Two-dimensional H₂⁺ at a bond length of 3, odd in z: bounding the mean square of z from both sides by a moment bootstrap

An electron moves in the xz plane around two fixed nuclei on the z axis: A, of charge 1, at z = −1.5, and B, of charge 1, at z = 1.5. Its distances are a from A and b from B. E is the lowest level that is odd in z. In atomic units, without the constant Coulomb energy between A and B,
  H = −∇²/2 + V, with V = −1/a − 1/b.
Take it as known from a trial state that E ≤ −2.31489. The trial state's other means are not bounds, however. The task is to bound the mean square of z in the exact state, without a basis set.

Use the elliptic coordinates λ = (a + b)/3 and μ = (a − b)/3, and let p = λ² − μ², so that λ ≥ 1, −1 ≤ μ ≤ 1 and V = −4λ/(3p). The lowest state is unique and has no nodes beyond those that its symmetry forces, so it is χ times a function of λ and μ that is even in μ, where χ = z. As ∇²χ = 0, ∇²(χf) = χΔf, where Δf = ∇²f + 2∇χ·∇f/χ. Then
  |∇λ|² = 4(λ² − 1)/(9p), |∇μ|² = 4(1 − μ²)/(9p), ∇λ·∇μ = 0, Δλ = 4λ/(3p) − 8/(9λp), Δμ = 8/(9μp) − 4μ/(3p).
The quantity to bound is the mean of O = 9λ²μ²/4. In the trial state, which comes from a large variational calculation, this mean is about 2.45 (computed).

Let ψ be the lowest state, ⟨X⟩ the mean of X with weight |ψ|², and g = ∇ ln(ψ/χ). For any function f, ⟨f(H − E)⟩ = 0, which after integrating by parts reads
  ⟨f|g|²/2 + f(V − E) − Δf/4⟩ = 0.
For any vector field Y, integrating by parts gives
  ⟨Y·g + div Y/2⟩ = 0,
where div includes the weight |χ|², so that div(h∇v) = ∇h·∇v + hΔv. Here Y and ∇f must stay bounded near the charges, have no jumps, and grow at most like a power, so that no boundary term is left. The bootstrap keeps a few of these identities, forgets that they come from a wave function, and allows any probability distribution of the configuration and of g that satisfies them. The bound is the most extreme mean of any allowed distribution. An identity that this distribution already satisfies can't improve it alone. One that it violates may not either, if other distributions tie with it. To prove a bound, add the identities with multipliers, so that f and Y become sums. Completing the square in g gives
  ⟨f(V − E) − Δf/4 + div Y/2 − |Y|²/(2f)⟩ ≤ 0, provided that f ≥ 0.
As f ≥ 0, this stays true with E raised to −2.31489. Call the function in these brackets U. Then if O + U ≥ C everywhere, ⟨O⟩ ≥ C, and if O − U ≤ C everywhere, ⟨O⟩ ≤ C. “Proved” means that this was verified rigorously for all configurations by Bernstein subdivision. Proved bounds are rounded outwards. Limits are for ε → 0⁺, and a vanishing probability can still add to a mean that is large there. The distributions are rounded, so they meet even the kept identities only to within about 3% of their terms.

Each round scans a list of 26 simple identities for single additions, taking each f with its matching Y. It also looks for groups, by adding all the identities up to some degree and, if they gain, dropping the least useful in turn. It sets aside additions that gain too little, are numerically doubtful, or would bring more than 6 new identities or 14 in all. Of the rest it keeps the one with the largest estimate of ln(old gap/new gap)/(n + 1), even if another has a better bound. Here n is the number of identities added, and the gap is to the trial state's mean of O. Any other additions shown are picked afterwards, and only if their bounds are worse and don't nearly tie. The tests on the distributions also come afterwards, and play no part in the choice.

First the lower bound. Start with (1) and (2):
  (1) f = 1: ⟨|g|²⟩/2 − 4⟨λ/p⟩/3 − E = 0.
  (2) Y = ∇λ: ⟨∇λ·g⟩ + 2⟨λ/p⟩/3 − 4⟨1/(λp)⟩/9 = 0.
These alone give nothing beyond the range of O itself (computed).

Round 1. Some of the candidate identities:
  (3) f = μ²: ⟨μ²|g|²⟩/2 − 2⟨1/p⟩/3 + 8⟨μ²/p⟩/9 − 4⟨λμ²/p⟩/3 − E⟨μ²⟩ = 0.
  (4) Y = μ²∇λ: ⟨μ²∇λ·g⟩ + 2⟨λμ²/p⟩/3 − 4⟨μ²/(λp)⟩/9 = 0.
  (5) f = λ³: ⟨λ³|g|²⟩/2 + 4⟨λ/p⟩/3 − 5⟨λ³/p⟩/3 − 4⟨λ⁴/p⟩/3 − E⟨λ³⟩ = 0.
  (6) Y = λ³∇λ: ⟨λ³∇λ·g⟩ + 4⟨λ⁴/p⟩/3 − 10⟨λ²/p⟩/9 = 0.
  (7) f = λ: ⟨λ|g|²⟩/2 + 2⟨1/(λp)⟩/9 − ⟨λ/p⟩/3 − 4⟨λ²/p⟩/3 − E⟨λ⟩ = 0.
  (8) Y = λ∇λ: ⟨λ∇λ·g⟩ + 8⟨λ²/p⟩/9 − 2⟨1/p⟩/3 = 0.
  (9) Y = μ∇μ: ⟨μ∇μ·g⟩ + 2⟨1/p⟩/3 − 8⟨μ²/p⟩/9 = 0.
Adding identities to those kept so far would give (computed):
  (3) and (4): ⟨O⟩ ≥ 0.95
  (5) and (6): ⟨O⟩ ≥ 0.36
  (7) and (8): ⟨O⟩ ≥ 0.37
  (7) and (9): ⟨O⟩ ≥ 1.66
Keep (7) and (9). Leaving one of them out would give, for example (computed):
  (9) alone: no gain (meaning under about 1% of what is left to gain)
  (7) alone: ⟨O⟩ ≥ 0.33
With f = 4 + 1.2λ and Y = 22∇λ − 10μ∇μ, ⟨O⟩ ≥ 1.64 is proved.
The allowed distribution with the smallest ⟨O⟩ is about this one (computed), which no wave function has:
  probability 0.75 at λ = 1.06, μ = 0.94 (0.18 from B), with g = −4.17∇λ + 1.78∇μ
  probability 0.25 at λ = 1.6, μ = 0 (in the midplane), with g = −3.72∇λ

Round 2. Some of the candidate identities, tested on this distribution with E = −2.31489:
  (4) as above.
    Here the left side is −0.63 + 1.95 − 1.16 ≈ 0.16.
  (8) as above.
    Here the left side is −1.16 + 3.34 − 2.15 ≈ 0.03.
  (10) Y = λμ²∇λ: ⟨λμ²∇λ·g⟩ + 8⟨λ²μ²/p⟩/9 − 2⟨μ²/p⟩/3 = 0.
    Here the left side is −0.67 + 2.76 − 1.84 ≈ 0.25.
  (11) f = λ²: ⟨λ²|g|²⟩/2 + 2⟨1/p⟩/3 − 8⟨λ²/p⟩/9 − 4⟨λ³/p⟩/3 − E⟨λ²⟩ = 0.
    Here the left side is 3.16 + 2.15 − 3.34 − 5.50 + 3.43 ≈ −0.10.
  (12) Y = λ²∇λ: ⟨λ²∇λ·g⟩ + 10⟨λ³/p⟩/9 − 8⟨λ/p⟩/9 = 0.
    Here the left side is −1.45 + 4.58 − 3.08 ≈ 0.05.
  (3) as above.
    Here the left side is 1.55 − 2.15 + 2.45 − 3.90 + 1.53 ≈ −0.52.
Adding identities to those kept so far would give (computed):
  (4): ⟨O⟩ ≥ 1.93
  (8): ⟨O⟩ ≥ 1.75
  (10): ⟨O⟩ ≥ 2.06
  (11) and (12): ⟨O⟩ ≥ 1.83
  (3) and (4): ⟨O⟩ ≥ 1.97
Keep (10). With f = 3.01 + 0.43λ and Y = (12.4 + 2.5λμ²)∇λ − 6μ∇μ, ⟨O⟩ ≥ 2.04 is proved.
The allowed distribution with the smallest ⟨O⟩ is about this one (computed), which no wave function has:
  probability 0.409 at λ = 1.194, μ = 1 (on the axis, 0.29 from B), with g = −4.37∇λ + 1.7∇μ
  probability 0.38 at λ = 1, μ = 0.9 (between A and B, 0.15 from B), with g = −4.19∇λ + 1.57∇μ
  probability 0.14 at λ = 1.6, μ = 0 (in the midplane), with g = −3.35∇λ
  probability 0.039 at λ = 1, μ = 0.8 (between A and B, 0.30 from B), with g = −4.07∇λ + 1.4∇μ
  probability 0.032 at λ = 1, μ = 0 (between A and B, in the midplane), with g = −3.6∇λ

Round 3. Some of the candidate identities, tested on this distribution with E = −2.31489:
  (11) as above.
    Here the left side is 3.24 + 2.10 − 3.24 − 5.33 + 3.22 ≈ −0.01.
  (12) as above.
    Here the left side is −1.46 + 4.44 − 3.00 ≈ −0.02.
  (13) f = λμ²: ⟨λμ²|g|²⟩/2 − 2⟨λ/p⟩/3 + 2⟨μ²/(λp)⟩/9 + 5⟨λμ²/p⟩/9 − 4⟨λ²μ²/p⟩/3 − E⟨λμ²⟩ = 0.
    Here the left side is 2.25 − 2.25 + 0.55 + 1.58 − 4.08 + 1.90 ≈ −0.05.
  (14) Y = λμ⁴∇λ: ⟨λμ⁴∇λ·g⟩ + 8⟨λ²μ⁴/p⟩/9 − 2⟨μ⁴/p⟩/3 = 0.
    Here the left side is −0.95 + 2.42 − 1.54 ≈ −0.07.
  (4) as above.
    Here the left side is −0.79 + 1.89 − 1.11 ≈ −0.01.
Adding identities to those kept so far would give (computed):
  (11) and (12): no gain
  (13): ⟨O⟩ ≥ 2.06
  (14): ⟨O⟩ ≥ 2.21
  (4): ⟨O⟩ ≥ 2.07
Keep (14). With f = 3.337 + 0.55λ and Y = (14.2 + 4.7λμ² − 2.3λμ⁴)∇λ − 7μ∇μ, ⟨O⟩ ≥ 2.2 is proved.
One more round was tried, but did not end in a better proved bound.

Now the upper bound. Start with (1) and (2).
No bound is found with these alone, so the search first adds (5) and (6).
With f = 0.4λ³ − 0.33 and Y = (0.4 + 0.7λ³)∇λ, ⟨O⟩ ≤ 5.1 is proved.

Round 1. Some of the candidate identities:
  (15) Y = λ²μ∇μ: ⟨λ²μ∇μ·g⟩ + 2⟨λ²/p⟩/3 − 8⟨λ²μ²/p⟩/9 = 0.
Adding identities to those kept so far would give (computed):
  (15): ⟨O⟩ ≤ 3.03
  (8): no gain
  (7) and (8): ⟨O⟩ ≤ 4.04
  (9): ⟨O⟩ ≤ 3.38
Keep (15). With f = 0.42 + 0.72λ³ and Y = (3.2 + 2λ³)∇λ − 3λ²μ∇μ, ⟨O⟩ ≤ 3.04 is proved.
The allowed distribution with the largest ⟨O⟩ is about this one (computed), which no wave function has:
  probability 0.56 at λ = 1.141, μ = 0.93 (0.32 from B), with g = −4.14∇λ + 2.44∇μ
  probability 0.22 at λ = 1, μ = 0.94 (between A and B, 0.090 from B), with g = −4.56∇λ + 2.47∇μ
  probability 0.22 at λ = 1.55, μ = 1 (on the axis, 0.83 from B), with g = −3.43∇λ + 2.32∇μ

Round 2. Some of the candidate identities, tested on this distribution with E = −2.31489:
  (4) as above.
    Here the left side is −0.95 + 2.12 − 1.22 ≈ −0.05.
  (16) f = λ²μ²: ⟨λ²μ²|g|²⟩/2 − 2⟨λ²/p⟩/3 + 2⟨μ²/p⟩/3 − 4⟨λ³μ²/p⟩/3 − E⟨λ²μ²⟩ = 0.
    Here the left side is 3.56 − 2.62 + 1.96 − 5.20 + 3.13 ≈ 0.83.
  (17) Y = λ²μ²∇λ: ⟨λ²μ²∇λ·g⟩ + 10⟨λ³μ²/p⟩/9 − 8⟨λμ²/p⟩/9 = 0.
    Here the left side is −1.61 + 4.33 − 2.82 ≈ −0.10.
  (9) as above.
    Here the left side is 0.40 + 2.22 − 2.61 ≈ 0.01.
Adding identities to those kept so far would give (computed):
  (4): ⟨O⟩ ≤ 3.01
  (16) and (17): ⟨O⟩ ≤ 2.60
  (9): ⟨O⟩ ≤ 3.00
Keep (16) and (17). Leaving one of them out would give, for example (computed):
  (17) alone: ⟨O⟩ ≤ 2.99
  (16) alone: ⟨O⟩ ≤ 2.83
With f = −0.202 + 0.333λ³ + 1.08λ²μ² and Y = (1.07 + 0.5λ³ + 4λ²μ²)∇λ − 2.2λ²μ∇μ, ⟨O⟩ ≤ 2.605 is proved.
The allowed distribution with the largest ⟨O⟩ is about this one (computed), which no wave function has:
  probability 0.712 at λ = 1.096, μ = 0.81 (0.43 from B), with g = −4.49∇λ + 1.97∇μ
  probability 0.19 at λ = 1.6, μ = 1 (on the axis, 0.90 from B), with g = −3.4∇λ + 1.43∇μ
  probability 0.098 at λ = 1.025, μ = 1 (on the axis, 0.038 from B), with g = −4.5∇λ + 1.79∇μ

Round 3. Some of the candidate identities, tested on this distribution with E = −2.31489:
  (4) as above.
    Here the left side is −0.83 + 2.08 − 1.22 ≈ 0.03.
  (8) as above.
    Here the left side is −1.24 + 3.48 − 2.24 ≈ 0.00.
Adding identities to those kept so far would give (computed):
  (4): ⟨O⟩ ≤ 2.516
  (8): no gain
Keep (4). With f = 0.906 + 0.15λ³ + 1.37λ²μ² and Y = (2.695 + 4μ² + 0.29λ³ + 3.8λ²μ²)∇λ − 4λ²μ∇μ, ⟨O⟩ ≤ 2.519 is proved.
The allowed distribution with the largest ⟨O⟩ is about this one (computed), which no wave function has:
  probability 0.411 at λ = 1.199, μ = 0.79 (0.61 from B), with g = −3.8∇λ + 1.9∇μ
  probability 0.26 at λ = 1.103, μ = 1 (on the axis, 0.15 from B), with g = −4.22∇λ + 1.75∇μ
  probability 0.26 at λ = 1, μ = 0.83 (between A and B, 0.26 from B), with g = −4.18∇λ + 1.66∇μ
  probability 0.069 at λ = 1.94, μ = 1 (on the axis, 1.4 from B), with g = −3.23∇λ + 2.1∇μ
  probability 1.2ε at λ = 1 + ε, μ = 1 (at B), with g = −4.45∇λ + 1.65∇μ

Round 4. Some of the candidate identities, tested on this distribution with E = −2.31489:
  (7) as above.
    Here the left side is 2.64 + 0.66 − 1.14 − 4.96 + 2.72 ≈ −0.08.
  (8) as above.
    Here the left side is −1.18 + 3.30 − 2.11 ≈ 0.01.
Adding identities to those kept so far would give (computed):
  (7): ⟨O⟩ ≤ 2.502
  (8): ⟨O⟩ ≤ 2.505
Keep (7). With f = 0.633 − 0.33λ + 0.24λ³ + 1.23λ²μ² and Y = (1.063 + 3.3μ² + 0.77λ³ + 2.7λ²μ²)∇λ − 3λ²μ∇μ, ⟨O⟩ ≤ 2.504 is proved.

Together, 2.2 ≤ ⟨O⟩ ≤ 2.504.